Which of these lower bounds are real? 10 electrons in 7 orbitals of dimethylformamide

Dimethylformamide (C₃H₇NO, SMILES CN(C)C=O, with its heavy atoms numbered from the left). Its heavy atoms lie in the xy plane. Bond lengths in Å: C1–N 1.44; N–C4 1.34; C4–O 1.21. We keep 10 electrons in 7 delocalized RHF/6-31G orbitals, named by their main parts, and freeze the other 30. Filled in the mean field: 1 = σ(C1–N), 2 = sp(O), 3 = πz(C4–O) + pz(N), 4 = p(O), 5 = πz(C4–O) − pz(N). Empty: 6 = πz*(N–C4–O), 7 = σ*(C1–N).
H = Σ h_pq E_pq + ½ Σ (pq|rs) (E_pq E_rs − δ_qr E_ps), where E_pq = a†_p↑ a_q↑ + a†_p↓ a_q↓. It is defined by these rounded integrals, in millihartree, with h_pq = h_qp and (pq|rs) = (qp|rs) = (rs|pq). Any others are small, and are set to zero.
h11 = −3807, h22 = −4909, h33 = −3954, h44 = −4547, h55 = −3958, h66 = −3586, h77 = −2649, h12 = −65, h14 = 62, h17 = 466, h24 = −24, h27 = −37, h35 = −408, h36 = −369, h47 = 89, h56 = −389
(11|11) = 745, (11|22) = 178, (11|33) = 346, (11|44) = 198, (11|55) = 393, (11|66) = 311, (11|77) = 670, (22|22) = 869, (22|33) = 401, (22|44) = 701, (22|55) = 433, (22|66) = 434, (22|77) = 170, (33|33) = 435, (33|44) = 414, (33|55) = 423, (33|66) = 455, (33|77) = 322, (44|44) = 730, (44|55) = 427, (44|66) = 443, (44|77) = 190, (55|55) = 460, (55|66) = 411, (55|77) = 364, (66|66) = 523, (66|77) = 291, (77|77) = 663
(12|12) = 3, (13|13) = 17, (14|14) = 3, (15|15) = 30, (16|16) = 10, (17|17) = 167, (23|23) = 31, (24|24) = 105, (25|25) = 49, (26|26) = 40, (27|27) = 1, (34|34) = 13, (35|35) = 165, (36|36) = 105, (37|37) = 8, (45|45) = 17, (46|46) = 11, (47|47) = 2, (56|56) = 103, (57|57) = 14, (67|67) = 6
(11|12) = −29, (11|14) = 25, (11|17) = −69, (11|24) = 3, (11|27) = −4, (11|35) = −156, (11|36) = 37, (11|47) = 10, (11|56) = −111, (22|12) = 33, (22|14) = −22, (22|17) = −22, (22|24) = 1, (22|27) = 12, (22|35) = 198, (22|36) = 102, (22|47) = −25, (22|56) = 176, (33|12) = 5, (33|14) = −7, (33|17) = −72, (33|24) = 4, (33|27) = 4, (33|35) = 13, (33|36) = −3, (33|47) = −9, (33|56) = 6, (44|12) = 26, (44|14) = −24, (44|17) = −27, (44|24) = −2, (44|27) = 8, (44|35) = 175, (44|36) = 70, (44|47) = −25, (44|56) = 144, (55|12) = 3, (55|14) = −4, (55|17) = −90, (55|24) = 4, (55|27) = 5, (55|35) = −7, (55|36) = 65, (55|47) = −10, (55|56) = 6, (66|12) = 9, (66|14) = −11, (66|17) = −61, (66|24) = 1, (66|27) = 4, (66|35) = 49, (66|36) = −47, (66|47) = −10, (66|56) = 22, (77|12) = −26, (77|14) = 23, (77|17) = −26, (77|24) = 4, (77|27) = −6, (77|35) = −140, (77|36) = 34, (77|47) = 12, (77|56) = −100
(12|14) = −3, (12|24) = −3, (12|27) = 1, (12|35) = 17, (12|36) = 2, (12|47) = −2, (12|56) = 14, (13|15) = −22, (13|16) = 12, (13|23) = 1, (13|25) = 3, (13|26) = 1, (13|34) = −1, (13|37) = −10, (13|46) = −1, (13|57) = 13, (13|67) = −9, (14|17) = 3, (14|24) = 6, (14|27) = −1, (14|35) = −13, (14|36) = 1, (14|47) = 2, (14|56) = −10, (15|16) = −16, (15|23) = 3, (15|25) = 1, (15|26) = 2, (15|37) = 13, (15|45) = −2, (15|57) = −18, (15|67) = 12, (16|23) = 1, (16|25) = 4, (16|26) = 3, (16|37) = −7, (16|46) = −1, (16|57) = 10, (16|67) = −7, (17|24) = −3, (17|27) = −9, (17|35) = 51, (17|36) = −20, (17|47) = 10, (17|56) = 39, (23|25) = 39, (23|26) = 33, (23|57) = −1, (24|27) = −5, (24|35) = −4, (24|36) = 1, (24|56) = −2, (25|26) = 43, (25|37) = −1, (25|45) = −1, (25|46) = −1, (25|57) = 1, (25|67) = −1, (26|45) = −1, (26|46) = −1, (27|35) = 2, (27|36) = 2, (27|47) = −1, (27|56) = 2, (34|45) = 14, (34|46) = 10, (34|57) = −1, (35|36) = 8, (35|47) = −9, (35|56) = 122, (36|47) = −5, (36|56) = 30, (37|45) = −1, (37|57) = −11, (37|67) = 7, (45|46) = 12, (45|67) = −1, (46|57) = −1, (47|56) = −7, (57|67) = −9

Several shortcuts offer a lower bound on the lowest singlet level without proving a gap. The aim is to refute each with a trial state, or else to prove it properly. The exact low levels and their states were computed first, by diagonalization. No proof relies on them, but they were used to pose the problem, and help to choose where to start and when to stop. A ket such as |222u2d0⟩ is the normalized, spin-adapted configuration with those occupations n1, n2, …, where u and d are single electrons that raise and lower the running spin by ½ (Condon–Shortley phases, creators in orbital order). Numbers are shown rounded, so 0.00 need not be exactly zero, and bounds are rounded outwards. Any number whose inputs aren't all shown comes from unrounded values, and a list of the lowest or largest may stop within a tie.

Setting up
E₁ ≤ E₂ ≤ … are the levels of H on the 196 singlet configurations of 10 electrons.
Measure energies from ⟨2222200|H|2222200⟩ = −24321. The mean field of |2222200⟩, F_pq = h_pq + Σ_r n_r [(pq|rr) − ½(pr|rq)], has F11 = −885, F22 = −802, F33 = −577, F44 = −475, F55 = −407, F66 = 253 and F77 = 591, with the rest at most 3 in size.
The lowest diagonal energies:
  |2222200⟩ at 0
  ⟨222u2d0|H|222u2d0⟩ = F66 − F44 − (44|66) + 2(46|46) = 253 + 475 − 443 + 2·11 = 307 (p(O) → πz*)
  ⟨2222ud0|H|2222ud0⟩ = F66 − F55 − (55|66) + 2(56|56) = 253 + 407 − 411 + 2·103 = 455
  ⟨22u22d0|H|22u22d0⟩ = F66 − F33 − (33|66) + 2(36|36) = 253 + 577 − 455 + 2·105 = 585

A trial state for E₁
Let ψ be the normalized lowest state in a trial space of selected configurations, with the mean μ (an upper bound), the residual r = (H − μ)ψ and the variance σ² = |r|². Select |2222200⟩ and |0222202⟩. Their matrix's lower triangle:
  |2222200⟩: 0
  |0222202⟩: 167, 2014
Then μ = −13.75 and σ² = 31800. Here ψ = 1.00|2222200⟩ − 0.08|0222202⟩. The trial space holds the lowest configuration and the one that couples to it most. It was picked from eight simple trial spaces, favouring those for which the exact level shows that shortcuts fail. If the first level is E and the second is at least β > μ, then ⟨(H − E)(H − β)⟩ ≥ 0 gives Temple's bound E ≥ μ − σ²/(β − μ), whose last term is the loss.

The shortcuts (none of them proved, with Δ = H_ff − μ)
  (a) Temple's formula with the second Ritz value: β = 2028 gives −13.75 − 31800/2042 = −29.3
  (b) Temple's formula with the second diagonal energy: β = 307 gives −13.8 − 31760/320.8 = −112.8
  (c) Weinstein's μ − σ, as some level lies within σ of μ: −13.8 − √31760 = −192.0
  (d) Second order, μ − Σ r²/Δ, as if it overshot: −13.8 − (103²/879 + 105²/1022 + 48²/1261 + …) = −43.8
  (e) The line through the lowest configuration's and ψ's variance and mean, at zero variance: −13.75·60500/(60500 − 31760) = −28.9

What could they have missed?
A configuration with coupling r that lies Δ higher should lower a state by the gain √(Δ²/4 + r²) − Δ/2. The gains for ψ add up to 30, as if its residual lay 31760/30 = 1100 above μ, so any β much above 1100 is suspect. But the residual can't warn of a state that ψ barely couples to. Each low configuration, less the gains from those above it:
  |2222200⟩: 0 − 45 = −45, with 1.00 in ψ
  |222u2d0⟩: 307 − 85 = 222, with r = 0
  |2222ud0⟩: 455 − 115 = 340, with r = 0
  |22u22d0⟩: 585 − 119 = 466, with r = −1.4

To second order, E₁ ≈ −43. So try to prove E₁ > −192, which takes a lower bound on E₁.

A lower bound on E₁
The bootstrap bounds an operator from below by writing it, at fixed electron number and spin, as a constant plus spin-summed squares |O|² = O†O of combinations of aa, a†a† or a†a (the P, Q and G conditions). Its certificates are checked exactly but not printed. The bootstrap of H itself gives E₁ ≥ −43.4.

Hence E₁ ≥ −43.4, which is above −43.8. So (b), (c) and (d) are true.

To second order, E₁ ≈ −43. So try to prove E₁ < −28.9, which takes an upper bound on E₁.

Improving the trial state for E₁
Each addition cancels its share of σ², but brings new residuals.
Candidates to add:
  |2222020⟩: r = 0.997·103 = 103, Δ = 879, gain 12, share 33%
  |22u2d20⟩: r = −0.997·42 = −42, Δ = 1091, gain 1.6, share 6%
  |2202220⟩: r = 0.99663·105 = 104.65, Δ = 1022, gain 11, share 34.5%
  |u222dud⟩: r = −0.997·49 + 0.082·15 = −48, Δ = 1261, gain 1.8, share 7%
This step's goal is to bring the upper bound on E₁ below −29. Steps of one configuration were tried first, but the best falls short of that. Add |2222020⟩ and |2202220⟩, the best two of these for μ. Then μ = −32.77 and σ² = 12100.

Hence E₁ ≤ −32.7, which is below −29.3. So (a) and (e) are false.

Result
So E₁ lies in [−43.4, −32.7], a window of 10.7.
  (a) −29.31: false, by at least 3.3
  (b) −112.8: true, with at least 69 to spare
  (c) −192.0: true, with at least 148 to spare
  (d) −43.76: true, with at least 0.36 to spare
  (e) −28.95: false, by at least 3.7
Diagonalization gives E₁ = −42.06 and E₂ = 237 (computed). So (b) reached a true bound from a false β.

A second case: 8 electrons in 7 orbitals of dimethylformamide with the three bonds at N each 8° out of plane

Dimethylformamide (C₃H₇NO, SMILES CN(C)C=O, with its heavy atoms numbered from the left), with the three bonds at N each 8° out of plane. Bond lengths in Å: C1–N, N–C3 1.44; C1–H8 1.09. We keep 8 electrons in 7 localized RHF/6-31G orbitals, and freeze the other 32. Filled in the mean field: 1 = σ(C1–N), 2 = σ(N–C3), 3 = σ(C1–H8), 4 = p(N). Empty: 5 = σ*(C1–N), 6 = σ*(N–C3), 7 = σ*(C1–H8).
Now H has these integrals. Only the (pq|pq) of at least 1 and the others of size 20 or more are shown.
h11 = −4340, h22 = −4040, h33 = −3188, h44 = −3652, h55 = −3254, h66 = −2856, h77 = −2319, h12 = −222, h13 = −150, h14 = 94, h15 = 378, h17 = −35, h24 = 63, h25 = 59, h26 = −595, h34 = 90, h35 = −158, h37 = −293, h45 = −34, h46 = 22, h47 = −72, h57 = −73
(11|11) = 749, (11|22) = 475, (11|33) = 396, (11|44) = 524, (11|55) = 672, (11|66) = 445, (11|77) = 400, (22|22) = 746, (22|33) = 249, (22|44) = 523, (22|55) = 448, (22|66) = 668, (22|77) = 249, (33|33) = 686, (33|44) = 268, (33|55) = 434, (33|66) = 235, (33|77) = 633, (44|44) = 614, (44|55) = 485, (44|66) = 482, (44|77) = 269, (55|55) = 662, (55|66) = 422, (55|77) = 439, (66|66) = 659, (66|77) = 235, (77|77) = 632
(12|12) = 23, (13|13) = 14, (14|14) = 43, (15|15) = 168, (16|16) = 21, (17|17) = 14, (24|24) = 43, (25|25) = 20, (26|26) = 167, (27|27) = 1, (34|34) = 2, (35|35) = 24, (37|37) = 158, (45|45) = 23, (46|46) = 23, (47|47) = 6, (56|56) = 19, (57|57) = 24, (67|67) = 1
(11|12) = 24, (11|15) = −66, (11|25) = −28, (11|26) = 125, (11|35) = 34, (11|37) = 91, (22|12) = 25, (22|15) = −123, (22|16) = 29, (22|26) = 67, (22|35) = 21, (22|37) = 29, (22|47) = 28, (33|15) = 87, (33|17) = 22, (33|26) = 28, (33|47) = −22, (44|14) = −21, (44|15) = −134, (44|24) = −21, (44|26) = 134, (44|35) = 23, (44|37) = 34, (44|47) = 33, (55|15) = −25, (55|25) = −22, (55|26) = 119, (55|35) = 25, (55|37) = 106, (66|15) = −118, (66|16) = 23, (66|26) = 23, (66|37) = 26, (66|47) = 25, (77|15) = 88, (77|26) = 30, (77|47) = −23
(14|45) = −26, (15|26) = −60, (15|37) = 37, (24|46) = 26, (35|57) = 20

Several shortcuts offer a lower bound on the lowest singlet level without proving a gap. The aim is to refute each with a trial state, or else to prove it properly. Again the exact levels and states were used to pose the problem, and help to choose where to start and when to stop.

Setting up
E₁ ≤ E₂ ≤ … are the levels of H on the 490 singlet configurations of 8 electrons.
Measure energies from ⟨2222000|H|2222000⟩ = −18155. The mean field of |2222000⟩ has F11 = −881, F22 = −866, F33 = −692, F44 = −496, F55 = 589, F66 = 593, F77 = 604, F12 = −155, F13 = −98, F14 = 40, F24 = 37, F34 = 54, F56 = 40 and F67 = −17, with the rest at most 15 in size.
The lowest diagonal energies:
  |2222000⟩ at 0
  ⟨222ud00|H|222ud00⟩ = F55 − F44 − (44|55) + 2(45|45) = 589 + 496 − 485 + 2·23 = 646 (p(N) → σ*(C1–N))
  ⟨222u0d0|H|222u0d0⟩ = F66 − F44 − (44|66) + 2(46|46) = 593 + 496 − 482 + 2·23 = 653 (p(N) → σ*(N–C3))
  |222u00d⟩ at 843, |22u2d00⟩ at 895, |22u200d⟩ at 979

A trial state for E₁
Select |2222000⟩ and |0222200⟩. Their matrix's lower triangle:
  |2222000⟩: 0
  |0222200⟩: 168, 1999
Then μ = −14.0 and σ² = 72800. Here ψ = 1.00|2222000⟩ − 0.08|0222200⟩. The trial space holds the lowest configuration and the one that couples to it most. It was picked from eight simple trial spaces, favouring those for which the exact level shows that shortcuts fail.

The shortcuts (none of them proved, with Δ = H_ff − μ)
  (a) Temple's formula with the second Ritz value: β = 2013 gives −14.0 − 72800/2027 = −49.9
  (b) Temple's formula with the second diagonal energy: β = 646 gives −14.0 − 72800/660 = −124.3
  (c) Weinstein's μ − σ, as some level lies within σ of μ: −14.0 − √72800 = −283.8
  (d) Second order, doubled for safety, μ − 2 Σ r²/Δ: −14.0 − 2(157²/1708 + 166²/1999 + 71²/1837 + …) = −91.7
  (e) The line through the lowest configuration's and ψ's variance and mean, at zero variance: −14.0·103000/(102900 − 72800) = −47.9

What could they have missed?
The gains for ψ add up to 39, as if its residual lay 72800/39 = 1900 above μ, so any β much above 1900 is suspect. Each low configuration, less the gains from those above it:
  |2222000⟩: 0 − 54 = −54, with 1.00 in ψ
  |222ud00⟩: 646 − 89 = 557, with r = 0.59
  |222u0d0⟩: 653 − 70 = 583, with r = −1.4
  |222u00d⟩: 843 − 164 = 679, with r = 1.4

To second order, E₁ ≈ −53. So try to prove E₁ > −283.8, which takes a lower bound on E₁.

A lower bound on E₁
The bootstrap of H itself gives E₁ ≥ −55. In |2222000⟩ the squares add up to 55, with 31 from densities, 13 from spin densities, 7 from hole pairs and the rest from electron pairs. That includes 20 from 308|E_15 − 0.9E_26 + 0.3E_37 + 0.3(n3 − 2) + 0.13E_51 + …|² and 9.7 from 301|E_37 + 0.6E_26 + 0.2E_15 + 0.11E_73 + …|².

Hence E₁ ≥ −55, which is above −91.7. So (b), (c) and (d) are true.

To second order, E₁ ≈ −53. So try to prove E₁ < −47.9, which takes an upper bound on E₁.

Improving the trial state for E₁
Candidates to add:
  |2202002⟩ (σ(C1–H8)² → σ*(C1–H8)²): r = 0.9965·158 = 157, Δ = 1708, gain 14, share 34%
  |2022020⟩ (σ(N–C3)² → σ*(N–C3)²): r = 0.997·167 = 166, Δ = 1999, gain 14, share 38%
  |uu22dd0⟩: r = 0.997·79.7 − 0.083·104 = 70.8, Δ = 2129, gain 2.35, share 7%
  |ud22ud0⟩: r = 0.9965·74 − 0.083·28 = 71.4, Δ = 1837, gain 2.8, share 7%
This step's goal is to bring the upper bound on E₁ below −48. Steps of up to five configurations, from a longer list, were tried, but the best of each size falls short of that, so settle for a smaller one. Add |2202002⟩, |2022020⟩ and |ud22ud0⟩, the best three of these for μ. Then μ = −44.49 and σ² = 15100.
The largest |r| are 53 on |uu22dd0⟩, 49 on |u2d2u0d⟩ and 30 on |0022220⟩. Totals above each cut:
  above 50: one configuration, gain 1.3, share 18%
  above 30: two configurations, gain 2.7, share 35%
  above 20: 11 configurations, gain 5.0, share 73%
  above 10: 24 configurations, gain 6.5, share 93%
This step's goal is to bring the upper bound on E₁ below −48. Of the cuts on |r| that were tried (50, 30 and 20), take the highest that meets the goal. Add all above 20, and then any whose new residuals are above it, which takes the trial space from five to 17 configurations. Then μ = −49.48 and σ² = 4260.

Hence E₁ ≤ −49.4, which is below −47.9. So (e) is false.

To second order, E₁ ≈ −51.6. So try to prove E₁ < −49.9, which takes an upper bound on E₁.

Improving the trial state for E₁
The largest |r| are 20 on |2022200⟩, 20 on |2220200⟩ and 19 on |2220020⟩. Add all above 10, which takes the trial space from 17 to 30 configurations. Then μ = −51.0 and σ² = 1350.

Hence E₁ ≤ −51, which is below −49.9. So (a) is false.

Result
So E₁ lies in [−55, −51], a window of 4.
  (a) −49.9: false, by at least 1
  (b) −124.3: true, with at least 69 to spare
  (c) −283.8: true, with at least 228 to spare
  (d) −91.7: true, with at least 36 to spare
  (e) −47.9: false, by at least 3
Diagonalization gives E₁ = −51.64 and E₂ = 562 (computed). So (b) reached a true bound from a false β.